The ground state's angular momentum in a quantum disc in a uniform field

The Hamiltonian H = (−i∇ − A)² − 16r² acts on the continuum disc r < 1, with ψ = 0 at r = 1. The field is B = 2, plus a line of 2/3 flux quanta at the centre, where ψ vanishes, so A_φ = (2/3)/r + r. Which angular factor e^(imφ) has the lowest level E, and what is E?

Bounds are rounded outwards (lower ones down, upper ones up). Gaps come from the printed numbers.

The enclosed flux is Φ = 2/3 + r² quanta, and sector m has the potential (m − Φ)²/r² − 16r². Since 2/3 ≤ Φ ≤ 5/3, any m < 0 or m > 2 has a higher potential everywhere than the nearer of those two, and can't be lowest. Put x = r² and write the radial function as r^|m − 2/3| f(x). For f > 0 obeying the boundary conditions, a sector's lowest level lies within the range of Hf/f (Barta). When its numerator and denominator are expanded in x^j(1 − x)^(n − j), with n the larger degree, Hf/f is a weighted mean of the ratios of their coefficients. Numerical solutions suggest separating the sectors at 6.

m = 1: Hf = [−12x f″ − 16f′ − (2 + 45x)f]/3.
  f = (1 − x)(4 − x²), f′ = −4 − 2x + 3x²,
  Hf/f = (56 − 60x + 2x² + 45x³)/(12 − 3x²).
The ratios are 56/12 ≈ 4.67, 108/36 ≈ 3.00, 50/33 ≈ 1.52, 43/9 ≈ 4.78, all below 6.

m = 0: Hf = [−12x f″ − 20f′ + (4 − 45x)f]/3.
  f = (1 − x)(9 − x − 2x²), f′ = −10 − 2x + 6x²,
  Hf/f = (236 − 145x + 37x² + 90x³)/(27 − 3x − 6x²).
The ratios are 236/27 ≈ 8.74, 563/78 ≈ 7.22, 455/69 ≈ 6.59, 218/18 ≈ 12.11, all above 6.

m = 2: Hf = [−12x f″ − 28f′ − (8 + 45x)f]/3.
  f = (1 − x)(13 − 7x), f′ = −20 + 14x,
  Hf/f = (456 − 529x + 315x²)/(39 − 21x).
The ratios are 456/39 ≈ 11.69, 383/57 ≈ 6.72, 242/18 ≈ 13.44, all above 6.

So the ground state has m = 1. Polynomials fitted to flatten Hf/f about the numerical energies, checked exactly, for it and for m = 0, which lies about 4.43 higher:
degree | E ≥ | E ≤ | m = 0 level ≥ | ≤ | E's gap/splitting | seconds
3 | 2.7 | 4.8 | 7.0 | 9.7 | 0.47 | 0.01
4 | 3.34 | 3.71 | 7.84 | 8.07 | 0.084 | 0.01
6 | 3.5385 | 3.5416 | 7.9698 | 7.9717 | 7.0e-4 | 0.02
8 | 3.540050 | 3.540065 | 7.9707343 | 7.9707413 | 3.4e-6 | 0.03

The candidate sectors' lowest levels are about 7.971 (m = 0), 3.540 (m = 1) and 9.991 (m = 2). The commutator bound H ≥ B − 16r² gives only −14.

The lowest sector as B is scaled, with the flux line fixed:
factor | m | lower | upper
0.3 | 1 | 3.7325 | 3.7326
0.55 | 1 | 3.6301 | 3.6302
0.85 | 1 | 3.5566 | 3.5567
1 | 1 | 3.5400 | 3.5401
1.1 | 1 | 3.5363 | 3.5364
So E is lower at factor 0.55 than at 0.3, although the field is stronger.